Three quarks of masses 3, 3 and 15 with a Coulomb strength of 0.6

In the 3D continuum (ħ = 1), with no exchange symmetry imposed, H = p₁²/6 + p₂²/6 + p₃²/30 + Σ (rᵢⱼ − 0.6/rᵢⱼ). Bound the lowest energy E at zero total momentum.

Final and intermediate bounds are rounded outwards (lower ones down, upper ones up), with their coefficients rounded in the safe direction. Gaps come from the printed numbers.

1. Sharing the kinetic energy. Each of these momenta is conjugate to its pair's separation, and is squared using p₁ + p₂ + p₃ = 0:
k₁₂ = p₁/2 − p₂/2, k₁₂² = p₁²/2 + p₂²/2 − p₃²/4
k₁₃ = 0.72p₁ − 0.28p₃, k₁₃² = 0.72p₁² − 0.2016p₂² + 0.28p₃²
k₂₃ = 0.72p₂ − 0.28p₃, k₂₃² = −0.2016p₁² + 0.72p₂² + 0.28p₃²
The kinetic energy is at least 0.186k₁₂² + 0.142k₁₃² + 0.142k₂₃², term by term:
p₁²: (1/2)·0.186 + 0.72·0.142 − 0.2016·0.142 ≤ 1/6
p₂²: (1/2)·0.186 − 0.2016·0.142 + 0.72·0.142 ≤ 1/6
p₃²: −(1/4)·0.186 + 0.28·0.142 + 0.28·0.142 ≤ 1/30

2. The pairs. H is at least the sum of three pair Hamiltonians, each its ak² plus its potential. If φu > 0 and Q = r(h − ε)(φu)/φ ≥ 0, then h ≥ ε, by Barta's inequality. The polynomial u is the series solution of Q = 0, cut off and rounded down.
As 0.186 ≥ 1/5.38, pair 12 is at least h/5.38, with h = −∇² − 3.228/r + 5.38r.
ε = 1.05, φ = exp(−3.6r): Q = −ru″ − (2 − 7.2r)u′ + (3.972 − 14.01r + 5.38r²)u.
Then u = 1 + 1.98r + 1.35r² gives Q ≥ 0.012 + 0.01056r + 2.442r² − 8.262r³ + 7.263r⁴ ≥ 0, as 8.262² ≤ 4·2.442·7.263.
As 0.142 ≥ 1/7.05, pairs 13 and 23 are each at least h/7.05, with h = −∇² − 4.23/r + 7.05r.
ε = −0.52, φ = exp(−4.2r): Q = −ru″ − (2 − 8.4r)u′ + (4.17 − 17.12r + 7.05r²)u.
Then u = 1 + 2.08r + 1.50r² gives Q ≥ 0.01 + 0.0256r + 2.895r² − 11.02r³ + 10.57r⁴ ≥ 0, as 11.02² ≤ 4·2.895·10.57.
So E ≥ 1.05/5.38 − 0.52/7.05 − 0.52/7.05 ≥ 0.047.

3. A Gaussian. Take ψ = exp(−(2r₁₂² + 5r₁₃² + 5r₂₃²)/2), and read its coefficients as conductances, with Laplacian
L = [7, −2, −5; −2, 7, −5; −5, −5, 10].
With node 3 grounded, its inverse is [7, 2; 2, 7]/45.
The resistances Rᵢⱼ are 10 (12), 7 (13) and 7 (23), over 45. Each component of rᵢⱼ has the variance Rᵢⱼ/2, so ⟨r⟩ = 2√(R/π) and ⟨1/r⟩ = 2/√(πR), while ⟨pᵢ²⟩ = 3Lᵢᵢ/2. The kinetic energy is (3/4)(7/3 + 7/3 + 10/15) = 4, Σ⟨1/r⟩ = 2√(45/π)·(1/√10 + 1/√7 + 1/√7) ≥ 8.1155, and Σ⟨r⟩ = 2(√10 + √7 + √7)/√(45π) ≤ 1.4221.

4. The upper bound. Stretching that state by t gives ⟨H⟩ ≤ 4/t² + 1.4221t − 4.8693/t. At t = 1.17, E ≤ 0.425.

Result: 0.047 ≤ E ≤ 0.425. The gap is 12.9% of the trial state's kinetic energy, 4/1.17² ≈ 2.92. Exact pair levels, which guided each ε, would give 0.135, and a basis of Gaussians gives 0.226 (both uncertified).

Second case. With no exchange symmetry imposed, H = p₁²/6 + p₂²/6 + p₃²/30 + Σ (rᵢⱼ − 1/rᵢⱼ).

1. Sharing the kinetic energy.
k₁₂ = p₁/2 − p₂/2, k₁₂² = p₁²/2 + p₂²/2 − p₃²/4
k₁₃ = 0.73p₁ − 0.27p₃, k₁₃² = 0.73p₁² − 0.1971p₂² + 0.27p₃²
k₂₃ = 0.73p₂ − 0.27p₃, k₂₃² = −0.1971p₁² + 0.73p₂² + 0.27p₃²
The kinetic energy is at least 0.179k₁₂² + 0.144k₁₃² + 0.144k₂₃², term by term:
p₁²: (1/2)·0.179 + 0.73·0.144 − 0.1971·0.144 ≤ 1/6
p₂²: (1/2)·0.179 − 0.1971·0.144 + 0.73·0.144 ≤ 1/6
p₃²: −(1/4)·0.179 + 0.27·0.144 + 0.27·0.144 ≤ 1/30

2. The pairs.
As 0.179 ≥ 1/5.59, pair 12 is at least h/5.59, with h = −∇² − 5.59/r + 5.59r.
ε = −5.16, φ = exp(−4.5r): Q = −ru″ − (2 − 9r)u′ + (3.41 − 15.09r + 5.59r²)u.
Then u = 1 + 1.705r + 1.011r² gives Q ≥ 0.00305r + 1.5070r² − 5.7251r³ + 5.6514r⁴ ≥ 0, as 5.7251² ≤ 4·1.5070·5.6514.
As 0.144 ≥ 1/6.95, pairs 13 and 23 are each at least h/6.95, with h = −∇² − 6.95/r + 6.95r.
ε = −9.50, φ = exp(−4.6r): Q = −ru″ − (2 − 9.2r)u′ + (2.25 − 11.66r + 6.95r²)u.
Then u = 1 + 1.125r gives Q ≥ 1.2212r − 6.1675r² + 7.8187r³ ≥ 0, as 6.1675² ≤ 4·1.2212·7.8187.
So E ≥ −5.16/5.59 − 9.50/6.95 − 9.50/6.95 = −6608/1807 ≥ −3.657.

3. A Gaussian. Take ψ = exp(−(r₁₂² + 3r₁₃² + 3r₂₃²)/2), and read its coefficients as conductances, with Laplacian
L = [4, −1, −3; −1, 4, −3; −3, −3, 6].
With node 3 grounded, its inverse is [4, 1; 1, 4]/15.
The resistances Rᵢⱼ are 6 (12), 4 (13) and 4 (23), over 15. The kinetic energy is (3/4)(4/3 + 4/3 + 6/15) = 2.3, Σ⟨1/r⟩ = 2√(15/π)·(1/√6 + 1/√4 + 1/√4) ≥ 6.1543, and Σ⟨r⟩ = 2(√6 + √4 + √4)/√(15π) ≤ 1.8791.

4. The upper bound. Stretching that state by t gives ⟨H⟩ ≤ 2.3/t² + 1.8791t − 6.1543/t. At t = 0.66, E ≤ −2.804.

Result: −3.657 ≤ E ≤ −2.804. The gap is 16.2% of the trial state's kinetic energy, 2.3/0.66² ≈ 5.28. Exact pair levels would give −3.574, and a basis of Gaussians gives −3.324 (both uncertified).